Ground-state bootstrap of an anharmonic well in a magnetic field

A spinless particle of unit mass and charge moves in ℝ², with ħ = 1, in a uniform field B = 2 across the plane. H = ½(p − A)² + V, with A = ½B(−y, x) and
  V = 0.5x² + 0.5x⁴ − 0.5y² + y⁴ − y³.
Bound the ground energy E₀ on both sides.

Bounds, including those on V and trial energies, are rounded outwards (lower ones down, upper ones up). Widths, growth factors and percentages come from the printed numbers, and keep two significant digits.

Expanded,
  H = 0.5p_x² + 0.5p_y² − xp_y + yp_x + 0.5x⁴ + y⁴ − y³ + x².
Means are averaged over the symmetry x → −x with complex conjugation. The equations of motion are
  i[H, x] = p_x + y
  i[H, y] = p_y − x
  i[H, p_x] = p_y − 2x³ − 2x
  i[H, p_y] = −p_x − 4y³ + 3y²
and stationarity gives
  O = x: ⟨p_x⟩ + ⟨y⟩ = 0
  O = p_y: −⟨p_x⟩ − 4⟨y³⟩ + 3⟨y²⟩ = 0
  O = xy: ⟨xp_y⟩ + ⟨yp_x⟩ − ⟨x²⟩ + ⟨y²⟩ = 0
  O = xp_x: ⟨p_x²⟩ + ⟨xp_y⟩ + ⟨yp_x⟩ − 2⟨x⁴⟩ − 2⟨x²⟩ = 0
  O = yp_y: ⟨p_y²⟩ − ⟨xp_y⟩ − ⟨yp_x⟩ − 4⟨y⁴⟩ + 3⟨y³⟩ = 0
No operator lowers the ground energy, so ⟨O†[H, O]⟩ ≥ 0:
  O = x − iy: −⟨xp_y⟩ + ⟨yp_x⟩ + ⟨x²⟩ + ⟨y²⟩ + 1 ≥ 0
  O = p_x + ip_y: −⟨p_x²⟩ − ⟨p_y²⟩ + 2⟨x³p_y⟩ − 4⟨y³p_x⟩ + 3⟨y²p_x⟩ + 2⟨xp_y⟩ + 3⟨x²⟩ + 6⟨y²⟩ − 3⟨y⟩ + 1 ≥ 0
  O = p_x − ip_y: ⟨p_x²⟩ + ⟨p_y²⟩ − 2⟨x³p_y⟩ + 4⟨y³p_x⟩ − 3⟨y²p_x⟩ − 2⟨xp_y⟩ + 3⟨x²⟩ + 6⟨y²⟩ − 3⟨y⟩ + 1 ≥ 0
  O = p_x − ix: −⟨p_x²⟩ + ⟨xp_y⟩ − ⟨yp_x⟩ − 2⟨x⁴⟩ + ⟨x²⟩ + 1.5 ≥ 0
  O = p_y − iy: −⟨p_y²⟩ + ⟨xp_y⟩ − ⟨yp_x⟩ − 4⟨y⁴⟩ + 3⟨y³⟩ + 6⟨y²⟩ − 3⟨y⟩ + 0.5 ≥ 0

The lowest Landau level and V ≥ −0.501, which a sum of squares proves, give E₀ ≥ 0.499. With mixed moments, H equals 0.96 + v†Gv, where the positive pivots of G's Gaussian elimination show that it is a sum of squares:
  v = (ip_y, p_x, y², x², y, ix, 1), G = [0.5, 0.36, 0.17, 0, 0.47, −0.5, −0.15; 0.36, 0.5, 0, 0, 0.5, −0.79, 0; 0.17, 0, 1, 0, −0.5, 0.05, −0.47; 0, 0, 0, 0.5, 0, 0, −0.14; 0.47, 0.5, −0.5, 0, 0.94, −0.76, 0.17; −0.5, −0.79, 0.05, 0, −0.76, 1.28, −0.04; −0.15, 0, −0.47, −0.14, 0.17, −0.04, 0.3], pivots ≈ 0.50, 0.24, 0.88, 0.50, 0.011, 0.012, 0.016
So E₀ ≥ 0.96.

By themselves, squares O†O with O above weight 2 add nothing, since their leading terms can't cancel. They count in the rows that impose both ⟨O†O⟩ ≥ 0 and ⟨O†[H, O]⟩ ≥ 0. The weights are 1 for x and y and 2 for each momentum. The table has the least and greatest ⟨H⟩ that the constraints allow, for all O up to a weight, from exactly checked semidefinite duals. The width between them is relative to E₀ − min V ≈ 1.80.

constraints | free moments | lower | upper | width | seconds
squares only | 16 | 0.98 | none | — | 0.02
both, weight 2 | 13 | 0.98 | 1.78 | 0.44 | 0.04
both, weight 3 | 27 | 1.2951 | 1.353 | 0.032 | 0.1
both, weight 4 | 43 | 1.301131 | 1.3024 | 7.1×10⁻⁴ | 0.5
both, weight 5 | 70 | 1.30117614 | 1.3011784 | 1.3×10⁻⁶ | 3

A trial state with 46 oscillator states a mode gives E₀ ≤ 1.30117632. With constraints left out at weight 4, each bound's distance from the opposite end of the best interval, [1.30117614, 1.30117632], grows by the factor in brackets:

restriction | lower | upper
momenta appear in no product | 1.279 (×490) | 1.78 (×390)
no product of two momenta | 1.30076 (×9.2) | 1.3031 (×1.6)
no O above weight 2 mixes variables | 1.2996 (×35) | 1.3095 (×6.8)
⟨O†[H, O]⟩ ≥ 0 only to weight 3, stationarity kept | 1.2969 (×94) | 1.353 (×42)
⟨O†O⟩ only to weight 3 | 1.2983 (×63) | 1.324 (×19)

With ⟨H⟩ at most the trial state's energy, the constraints bound other means, beside uncertified values.

mean of | certified at weight 4 | an optimum with squares only
L = xp_y − yp_x | [0.24529, 0.24625] | 0.19
x² + y² | [0.80653, 0.80740] | 0.91
y | [0.48525, 0.48610] | 0.33
x² − y² | [−0.28210, −0.28119] | −0.36
(x² + y²)² | [1.1719, 1.1736] | 1.06

The trial states (x + iy)ᵐ exp(−(x² + y²)/4v) have energies
  m = 0: 0.25/v + v + 4.5v² ≤ 1.524 at v = 0.27
  m = 1: 0.5/v − 1 + 2v + 13.5v² ≤ 2.341 at v = 0.24
At B = 0, weight 4 and a trial state put the ground energy in [0.999955, 1.000010], so the diamagnetic shift is in [0.3011661, 0.3012214]. Keeping the zero-field state adds B²⟨x² + y²⟩/8 ≈ 0.430, which is 43% above the shift's upper bound. In other fields, at weight 4:

B | E₀ | ⟨xp_y − yp_x⟩
1 | [1.0794, 1.0815] | [0.1097, 0.1118]
3 | [1.62625, 1.62690] | [0.4349, 0.4374]
4 | [2.01513, 2.01548] | [0.7083, 0.7103]